Ground-state bootstrap of a tetrahedron of quartic oscillators

On the whole of ℝ⁴, with ħ = 1, H = ½(p_x² + p_y² + p_z² + p_w²) + V and
  V = 0.5(x² + y² + z² + w²) + 0.5(x⁴ + y⁴ + z⁴ + w⁴) + 3(xw + xy + xz + yw + yz + zw).
Bound the ground energy E₀ on both sides.

Bounds, including derived ones, are rounded outwards (lower ones down, upper ones up). Widths and growth factors come from the printed numbers.

Expanded, V = 0.5x⁴ + 0.5y⁴ + 0.5z⁴ + 0.5w⁴ + 0.5x² + 3xy + 3xz + 3xw + 0.5y² + 3yz + 3yw + 0.5z² + 3zw + 0.5w². The ground state is invariant under (x, y, z, w) → (−x, −y, −z, −w), (z, w) → (w, z), (y, z) → (z, y) and (x, y) → (y, x). The partial derivatives of V are
  V_x = 2x³ + x + 3y + 3z + 3w
  V_y = 2y³ + 3x + y + 3z + 3w
  V_z = 2z³ + 3x + 3y + z + 3w
  V_w = 2w³ + 3x + 3y + 3z + w
Stationarity, ⟨[H, O]⟩ = 0, gives
  O = xp_x: ⟨p_x²⟩ = 2⟨x⁴⟩ + ⟨x²⟩ + 3⟨xy⟩ + 3⟨xz⟩ + 3⟨xw⟩
So E₀ = ⟨ε⟩, with ε = 1.5x⁴ + 1.5y⁴ + 1.5z⁴ + 1.5w⁴ + x² + 6xy + 6xz + 6xw + y² + 6yz + 6yw + z² + 6zw + w².

Every state has ⟨O†O⟩ ≥ 0, and the ground state also has ⟨O†[H, O]⟩ ≥ 0, as O cannot lower its energy. For O = ∂_x + W, with a polynomial W, these are ⟨P⟩ ≥ 0 and ⟨N⟩ ≥ 0, where
  P = xV_x + W² − W_x, N = ½V_xx − 2WV_x + 0.5|∇W|², and likewise in the other variables.

From below:
  O = ∂_x + 1.1x + 0.8y + 0.8z + 0.8w: P₁ = 2x⁴ + 2.21x² + 4.76xy + 4.76xz + 4.76xw + 0.64y² + 1.28yz + 1.28yw + 0.64z² + 1.28zw + 0.64w² − 1.1
  O = ∂_y + 0.8x + 1.1y + 0.8z + 0.8w: P₂ = 2y⁴ + 0.64x² + 4.76xy + 1.28xz + 1.28xw + 2.21y² + 4.76yz + 4.76yw + 0.64z² + 1.28zw + 0.64w² − 1.1
  O = ∂_z + 0.8x + 0.8y + 1.1z + 0.8w: P₃ = 2z⁴ + 0.64x² + 1.28xy + 4.76xz + 1.28xw + 0.64y² + 4.76yz + 1.28yw + 2.21z² + 4.76zw + 0.64w² − 1.1
  O = ∂_w + 0.8x + 0.8y + 0.8z + 1.1w: P₄ = 2w⁴ + 0.64x² + 1.28xy + 1.28xz + 4.76xw + 0.64y² + 1.28yz + 4.76yw + 0.64z² + 4.76zw + 2.21w² − 1.1
  ε − 0.5P₁ − 0.5P₂ − 0.5P₃ − 0.5P₄ = 0.5x⁴ + 0.5y⁴ + 0.5z⁴ + 0.5w⁴ − 1.065x² − 0.04xy − 0.04xz − 0.04xw − 1.065y² − 0.04yz − 0.04yw − 1.065z² − 0.04zw − 1.065w² + 2.2
This is −0.4 plus a sum of squares, whose exact Gram matrix has size 11.
Hence E₀ ≥ −0.4.

From above:
  O = ∂_x + 2.6x + 0.2y + 0.2z + 0.2w: N₅ = −10.4x⁴ − 0.8x³y − 0.8x³z − 0.8x³w − 2.2x² − 16xy − 16xz − 16xw − 1.2y² − 2.4yz − 2.4yw − 1.2z² − 2.4zw − 1.2w² + 3.94
  O = ∂_y + 0.2x + 2.6y + 0.2z + 0.2w: N₆ = −0.8xy³ − 10.4y⁴ − 0.8y³z − 0.8y³w − 1.2x² − 16xy − 2.4xz − 2.4xw − 2.2y² − 16yz − 16yw − 1.2z² − 2.4zw − 1.2w² + 3.94
  O = ∂_z + 0.2x + 0.2y + 2.6z + 0.2w: N₇ = −0.8xz³ − 0.8yz³ − 10.4z⁴ − 0.8z³w − 1.2x² − 2.4xy − 16xz − 2.4xw − 1.2y² − 16yz − 2.4yw − 2.2z² − 16zw − 1.2w² + 3.94
  O = ∂_w + 0.2x + 0.2y + 0.2z + 2.6w: N₈ = −0.8xw³ − 0.8yw³ − 0.8zw³ − 10.4w⁴ − 1.2x² − 2.4xy − 2.4xz − 16xw − 1.2y² − 2.4yz − 16yw − 1.2z² − 16zw − 2.2w² + 3.94
  −ε − 0.16N₅ − 0.16N₆ − 0.16N₇ − 0.16N₈ = 0.164x⁴ + 0.128x³y + 0.128x³z + 0.128x³w + 0.128xy³ + 0.128xz³ + 0.128xw³ + 0.164y⁴ + 0.128y³z + 0.128y³w + 0.128yz³ + 0.128yw³ + 0.164z⁴ + 0.128z³w + 0.128zw³ + 0.164w⁴ − 0.072x² − 0.112xy − 0.112xz − 0.112xw − 0.072y² − 0.112yz − 0.112yw − 0.072z² − 0.112zw − 0.072w² − 2.5216
This is −2.78 plus a sum of squares, whose exact Gram matrix has size 11.
Hence E₀ ≤ 2.78.

Give weight 1 to x, y, z and w and weight 2 to each momentum. Both conditions, for all O up to a total weight, and stationarity, for products of two such O, form a semidefinite program in the moments. Its least and greatest ⟨H⟩ bound E₀, and its duals are checked exactly. The width between the bounds is relative to the zero-point energy, E₀ − min V ≈ 3.65.

constraints | free moments | lower | upper | width | seconds
⟨V⟩ with position moments only | 7 | −2.0001 | none | — | 0.05
weight 2, without ⟨O†[H, O]⟩ ≥ 0 | 7 | 0.01 | none | — | 0.08
weight 2 (19 operators) | 7 | 0.01 | 2.51 | 0.68 | 0.1
weight 3 (55 operators) | 18 | 1.599 | 2.06 | 0.13 | 0.6
weight 4 (140 operators) | 40 | 1.6485 | 1.709 | 0.017 | 2
weight 5 (316 operators) | 83 | 1.649972 | 1.65057 | 1.6×10⁻⁴ | 12
weight 6 (660 operators) | 161 | 1.6499984 | 1.65000339 | 1.4×10⁻⁶ | 180

Trial states give E₀ ≤ 2.69 (Hartree product) and E₀ ≤ 1.6500065 (15 oscillator states a variable). The bootstrap's upper bound passes the first at weight 2.

With constraints left out at weight 4, each bound's distance from the opposite end of the best interval, [1.6499984, 1.65000339], grows by the factor in brackets:

restriction | lower | upper
no product of two momenta | 1.6437 (×4.2) | 1.76 (×1.9)
no O above weight 2 mixes variables | 1.626 (×16) | 1.82 (×2.9)
no O above weight 2 mixes three variables | 1.6480 (×1.3) | 1.714 (×1.1)
⟨O†[H, O]⟩ ≥ 0 only to weight 3, stationarity kept | 1.599 (×34) | 2.06 (×6.9)
⟨O†O⟩ only to weight 3 | 1.609 (×27) | 1.94 (×4.9)

The same constraints bound other means. The further columns are uncertified.

mean of | certified at weight 4 | a loose optimum at weight 2, without ⟨O†[H, O]⟩ ≥ 0 | Hartree product state
x² | [0.539, 0.568] | 1.07 | 0.54
xy | [−0.1427, −0.1329] | −0.31 | 0.28
x⁴ | [0.715, 0.761] | 1.14 | 0.65
p_x² | [0.773, 0.807] | 0.57 | 1.00

The covariance of x and y is in [−0.1427, −0.1329], so they are anticorrelated. O = x + y − z − w − 0.07x³ + 0.04x²y + 0.05x²z + 0.05x²w + 0.04xy² − 0.05xyz − 0.05xyw − 0.05xz² + 0.05xzw − 0.05xw² − 0.07y³ + 0.05y²z + 0.05y²w − 0.05yz² + 0.05yzw − 0.05yw² + 0.07z³ − 0.04z²w − 0.04zw² + 0.07w³ has zero mean, ⟨O[H, O]⟩ ≤ 1.4441 and ⟨O²⟩ ≥ 2.0036, so E₁ − E₀ ≤ 0.721 (diagonalization gives 0.682). The variance of x is at least 0.539, so the dipole sum rule makes its polarizability at least 4 × 0.539² ≥ 1.162.